A particle in a wavy disc with the harmonics 1, 4 and 6

A hard wall follows (ρ cos t, ρ sin t), with ρ = 1 + 0.3 cos t + 0.05 cos 4t − 0.02 cos 6t. Bound the lowest eigenvalue λ of the continuum −∇² inside.

Bounds, including those on the sums u and v, are rounded outwards (lower ones down, upper ones up). Percentages come from the printed bounds.

The area is 1.04645π, so Faber–Krahn gives λ ≥ 5.526. In polar coordinates, these two sums solve −∇²ψ = k²ψ exactly, for k = 2.33 and 2.39:

u = J₀(2.33r) + 0.74 J₁(2.33r) cos θ + 0.09 J₂(2.33r) cos 2θ − 0.19 J₃(2.33r) cos 3θ + 1.6 J₄(2.33r) cos 4θ − 2.6 J₅(2.33r) cos 5θ − 0.09 J₆(2.33r) cos 6θ
v = J₀(2.39r) + 0.79 J₁(2.39r) cos θ + 0.1 J₂(2.39r) cos 2θ − 0.16 J₃(2.39r) cos 3θ + 1.5 J₄(2.39r) cos 4θ − 2.4 J₅(2.39r) cos 5θ + 0.11 J₆(2.39r) cos 6θ

Along the part of the wall that symmetry doesn't repeat, with each term rounded to four decimals and left out if that gives zero:

t | r | u on the wall | v on the wall
0° | 1.330 | −0.2917 + 0.2230 + 0.0438 − 0.0620 + 0.2327 − 0.1281 − 0.0012 = 0.0165 | −0.3145 + 0.2132 + 0.0484 − 0.0543 + 0.2350 − 0.1313 + 0.0017 = −0.0018
15° | 1.315 | −0.2808 + 0.2252 + 0.0379 − 0.0430 + 0.1125 − 0.0316 = 0.0202 | −0.3044 + 0.2170 + 0.0420 − 0.0377 + 0.1136 − 0.0324 = −0.0019
30° | 1.255 | −0.2331 + 0.2352 + 0.0218 − 0.0976 + 0.0869 + 0.0009 = 0.0141 | −0.2597 + 0.2322 + 0.0243 − 0.0989 + 0.0893 − 0.0013 = −0.0141
45° | 1.162 | −0.1459 + 0.2298 + 0.0343 − 0.1534 + 0.0510 = 0.0158 | −0.1757 + 0.2330 + 0.0304 − 0.1560 + 0.0526 = −0.0157
60° | 1.105 | −0.0848 + 0.1768 − 0.0205 + 0.0438 − 0.0651 − 0.0289 − 0.0004 = 0.0209 | −0.1158 + 0.1814 − 0.0232 + 0.0389 − 0.0663 − 0.0298 + 0.0006 = −0.0142
75° | 1.103 | −0.0822 + 0.0918 − 0.0355 + 0.0308 + 0.0646 − 0.0553 = 0.0142 | −0.1133 + 0.0942 − 0.0401 + 0.0274 + 0.0659 − 0.0571 = −0.0230
90° | 1.070 | −0.0449 − 0.0401 + 0.1170 + 0.0004 = 0.0324 | −0.0765 − 0.0454 + 0.1193 − 0.0005 = −0.0031
105° | 0.947 | 0.1063 − 0.1063 − 0.0309 − 0.0220 + 0.0386 + 0.0279 = 0.0136 | 0.0750 − 0.1117 − 0.0353 − 0.0196 + 0.0395 + 0.0289 = −0.0232
120° | 0.805 | 0.2960 − 0.2152 − 0.0146 − 0.0209 − 0.0216 + 0.0068 − 0.0001 = 0.0304 | 0.2679 − 0.2293 − 0.0168 − 0.0187 − 0.0222 + 0.0070 + 0.0001 = −0.0120
135° | 0.738 | 0.3869 − 0.3029 − 0.0118 − 0.0313 − 0.0064 = 0.0345 | 0.3612 − 0.3243 − 0.0106 − 0.0323 − 0.0066 = −0.0126
150° | 0.735 | 0.3905 − 0.3707 + 0.0128 − 0.0155 − 0.0076 = 0.0095 | 0.3649 − 0.3971 + 0.0148 − 0.0159 − 0.0080 − 0.0001 = −0.0414
165° | 0.735 | 0.3904 − 0.4135 + 0.0222 + 0.0117 + 0.0155 + 0.0023 = 0.0286 | 0.3649 − 0.4429 + 0.0256 + 0.0105 + 0.0159 + 0.0024 = −0.0236
180° | 0.730 | 0.3975 − 0.4276 + 0.0254 + 0.0162 + 0.0301 + 0.0085 = 0.0501 | 0.3721 − 0.4582 + 0.0293 + 0.0146 + 0.0310 + 0.0089 + 0.0001 = −0.0022

A fine grid with a bound on the second derivative proves u ≥ 0.0090 and v ≤ −0.0013 on the whole wall. As v(0) = 1, a nodal domain of v lies inside, so λ ≤ 2.39² = 5.7121. If u were negative somewhere inside, that nodal domain would have the level 2.33², and so by Faber–Krahn an area of at least 1.065π. The area 1.04645π is too small. So u is positive, and by Barta λ ≥ 2.33² = 5.4289, which falls short of the first bound. Linear programs for the coefficients, which must leave a margin for the gaps in the grid, give:

highest order | lower | upper | gap/upper | time
0 | 3.2 | 10.9 | 71% | 0.2 s
1 | 5.04 | 6.30 | 20% | 0.4 s
2 | 5.05 | 6.13 | 18% | 0.3 s
4 | 5.27 | 5.94 | 11% | 0.6 s
7 | 5.52 | 5.67 | 2.6% | 0.8 s
11 | 5.578 | 5.615 | 0.66% | 1.3 s
17 | 5.585 | 5.608 | 0.41% | 1.8 s

The best lower bound, 5.585, beats Faber–Krahn by 1.1%.